A Delsarte–Yudin test of an eigenspace embedding of the point graph of a generalized quadrangle of order (4, 8) as a ground state of 1/r² on S¹¹⁹

N = 165 classical particles lie on the unit sphere in ℝ¹²⁰, and r is the chord between two. The energy E sums 1/r² over all 13530 pairs, and E₀ is its minimum. The candidate is the vertices of the point graph of a generalized quadrangle of order (4, 8), which is distance-regular with intersection array {36, 32; 1, 9}, projected on the eigenspace 3 of its adjacency matrix and normalized.

Bounds are rounded outwards (lower ones down, upper ones up). Unlike other decimals, differences from a bound (also as percentages) use its printed value.

A vertex has 36, 128 others at graph distances 1, 2. The eigenvalue equation for the inner products t_i at distance i reads 36t₁ = 3, 1 + 3t₁ + 32t₂ = 3t₁, so they are 1/12, −1/32. Their squares sum to 11/8 over all vertices, which confirms the dimension 165/(11/8) = 120.

With t = x·y = 1 − r²/2, a pair has f(t) = 1/(2 − 2t). The zonal polynomials of S¹¹⁹ are P₁ = t, P₂ = (120t² − 1)/119, P₃ = (122t³ − 3t)/119, … Decimals are calculated from unrounded values, and then rounded.
t | partners n | f | P₂ | P₃
−1/32 | 128 | 16/33 | −113/15232 | 1475/1949696
1/12 | 36 | 6/11 | −1/714 | −155/102816
So E/N = ½ Σ n f = 1348/33. The candidate's structure factors S_k = 1 + Σ n P_k are S₁ = 0, S₂ = 0, S₃ = 47641/45696, so it's a 2-design. Any configuration's S_k are sums of squares, and for h = Σ c_k P_k,
2E/N = 165c₀ − h(1) + Σ n (f − h) + Σ_(k≥1) c_k S_k.
A bound needs h ≤ f and c₁, c₂, … ≥ 0.

Interpolating f at its own −1/32, −1/32, 1/12, 1/12 gives Newton coefficients 16/33, 512/1089, 2048/3993, 8192/14641, and h = 36908/73205 + 0.5136032 P₁ + (327488/658845) P₂ + (487424/893101) P₃. It proves E₀/N ≥ 40.5639, and misses the candidate by (c₃S₃)/2 ≈ 0.28.

In an ideal 2-design, the 164 partners would have Σt = −1, Σt² = 3/8. Radau quadrature puts them at −1 and the root of 1304t + 5, that is at −1, −0.0038, with weights 0.37, 163.63. Let h touch f nearby. The divided differences of f at −1, 0, 0 are
order 0: 1/4, 1/2, 1/2
order 1: 1/4, 1/2
order 2: 1/4
Newton's products expand as
t + 1 = 1 + P₁
(t + 1)t = 1/120 + P₁ + (119/120) P₂
So h = 241/480 + (1/2) P₁ + (119/480) P₂. The slack f − h = (1/4)(t + 1)t²/(1 − t) is nonnegative on [−1, 1). Hence E₀/N ≥ (165c₀ − h(1))/2 = (165 × 241/480 − 5/4)/2, and
40.7968 ≤ E₀/N ≤ 40.8485.

These bounds differ by 0.0517, which is 10% of the 0.502 saved over random positions. Of the slack, 28.4% comes from t = −1/32 and 71.6% from t = 1/12.

Lower degrees give 40.751 (degree 1, contacts at −0.006).